He⁺ in a spherical cavity with a screening cloud: hypervirial bounds

In atomic units, H = −½∇² − 2/r + 0.3 − 0.004r² acts in the 3D continuum region r < 5, with ψ = 0 at r = 5. The terms after the first two are the potential of a uniform cloud of charge −1 that fills the ball. Use moments of the density to locate E, the second level with ℓ = 1, and its force on the wall at r = R = 5, meaning −∂E/∂R at fixed potential. Levels are counted within that sector.

Bounds, including intermediate ones, are rounded outwards (lower ones down, upper ones up). Gaps come from the printed numbers.

With r = 5x and e = 50E, u = r × (radial function) obeys −u″ + Qu = eu, where Q = 2/x² − 20/x + 15 − 5x². Let ∫u² dx = 1 and w = u′(1)². For g(0) = 0, the commutator with g∂ + ∂g gives ⟨Dg⟩ = g(1)w, where Dg = ½g‴ + 2(e − Q)g′ − Q′g. So
  g = x: w = 2e + 20⟨1/x⟩ − 30 + 20⟨x²⟩
  g = x²: w = 4e⟨x⟩ − 4⟨1/x⟩ + 60 − 60⟨x⟩ + 30⟨x³⟩
  g = x³: w = 6e⟨x²⟩ − 5 + 100⟨x⟩ − 90⟨x²⟩ + 40⟨x⁴⟩
  g = x⁴: w = 8e⟨x³⟩ + 140⟨x²⟩ − 120⟨x³⟩ + 50⟨x⁵⟩
  g = x⁵: w = 10e⟨x⁴⟩ + 14⟨x²⟩ + 180⟨x³⟩ − 150⟨x⁴⟩ + 60⟨x⁶⟩
  g = x⁶: w = 12e⟨x⁵⟩ + 40⟨x³⟩ + 220⟨x⁴⟩ − 180⟨x⁵⟩ + 70⟨x⁷⟩
  g = x⁷: w = 14e⟨x⁶⟩ + 81⟨x⁴⟩ + 260⟨x⁵⟩ − 210⟨x⁶⟩ + 80⟨x⁸⟩
  g = x⁸: w = 16e⟨x⁷⟩ + 140⟨x⁵⟩ + 300⟨x⁶⟩ − 240⟨x⁷⟩ + 90⟨x⁹⟩
If Dg > 0 inside and g(1) ≤ 0, the two sides have opposite signs, so no level has that e. Dg is linear in e, so checking two energies excludes all between. The windows below are placed knowing the levels, from local-energy bounds.

g = x + 4x² − 288x³ + 1610x⁴ − 3688x⁵ + 4238x⁶ − 2445x⁷ + 568x⁸ has g(1) = 0 and
  x·Dg = e(2x + 16x² − 1728x³ + 12880x⁴ − 36880x⁵ + 50856x⁶ − 34230x⁷ + 9088x⁸) + 4 + 1650x − 29040x² + 199708x³ − 687400x⁴ + 1275995x⁵ − 1238520x⁶ + 462570x⁷ + 160340x⁸ − 195600x⁹ + 51120x¹⁰.
At e = 0 that is 4 + 1650x − 29040x² + 199708x³ − 687400x⁴ + 1275995x⁵ − 1238520x⁶ + 462570x⁷ + 160340x⁸ − 195600x⁹ + 51120x¹⁰, which stays above 0.49 on 0 < x < 1, coming closest near x = 0.52.
At e = 3 that is 4 + 1656x − 28992x² + 194524x³ − 648760x⁴ + 1165355x⁵ − 1085952x⁶ + 359880x⁷ + 187604x⁸ − 195600x⁹ + 51120x¹⁰, which stays above 1.7 on 0 < x < 1, coming closest near x = 0.19.
This excludes 0 ≤ e ≤ 3.

g = x + 4x² − 188x³ + 1016x⁴ − 2285x⁵ + 2560x⁶ − 1422x⁷ + 314x⁸ has g(1) = 0 and
  x·Dg = e(2x + 16x² − 1128x³ + 8128x⁴ − 22850x⁵ + 30720x⁶ − 19908x⁷ + 5024x⁸) + 4 + 1150x − 19040x² + 127190x³ − 430700x⁴ + 783248x⁵ − 735760x⁶ + 255720x⁷ + 103840x⁸ − 113760x⁹ + 28260x¹⁰.
At e = 8 that is 4 + 1166x − 18912x² + 118166x³ − 365676x⁴ + 600448x⁵ − 490000x⁶ + 96456x⁷ + 144032x⁸ − 113760x⁹ + 28260x¹⁰, which stays above 0.35 on 0 < x < 1, coming closest near x = 0.58.
At e = 11 that is 4 + 1172x − 18864x² + 114782x³ − 341292x⁴ + 531898x⁵ − 397840x⁶ + 36732x⁷ + 159104x⁸ − 113760x⁹ + 28260x¹⁰, which stays above 0.62 on 0 < x < 1, coming closest near x = 0.64.
This excludes 8 ≤ e ≤ 11.

Local-energy bounds show that the second level is the only one between e = 11 and 50, with the next Δ ≈ 53.4 higher. For each degree of g, linear programs extend chains of excluded windows inwards from those two values until the steps become small, each aimed part of the way to the known level and checked exactly. On what is left, any g with g(1) = 1 puts w between the extremes of Dg.
degree | new windows | e ≥ | e ≤ | gap/Δ | w ≥ | w ≤ | seconds
4 | 0 | 11 | 50 | 0.73 | – | – | 0.05
6 | 0 | 11 | 50 | 0.73 | – | – | 0.07
8 | 3 | 13 | 50 | 0.69 | – | – | 0.2
10 | 8 | 21 | 50 | 0.54 | – | – | 0.3
12 | 26 | 22.79 | 23.43 | 0.012 | 74.5 | 76.0 | 1
14 | 6 | 22.94 | 23.24 | 0.0056 | 74.87 | 75.52 | 0.5
16 | 12 | 23.010 | 23.072 | 0.0012 | 75.03 | 75.16 | 0.9
The best of these give 0.4602 ≤ E ≤ 0.4615, and the force w/(2R³) = w/250 lies between 0.30012 and 0.30064.

The eigenfunction has e ≈ 23.03, ⟨1/x⟩ ≈ 2.588, ⟨x⟩ ≈ 0.5476 and ⟨x²⟩ ≈ 0.3620 (uncertified), so the first relation reads w ≈ 46.06 + 51.76 − 30.00 + 7.24 ≈ 75.1.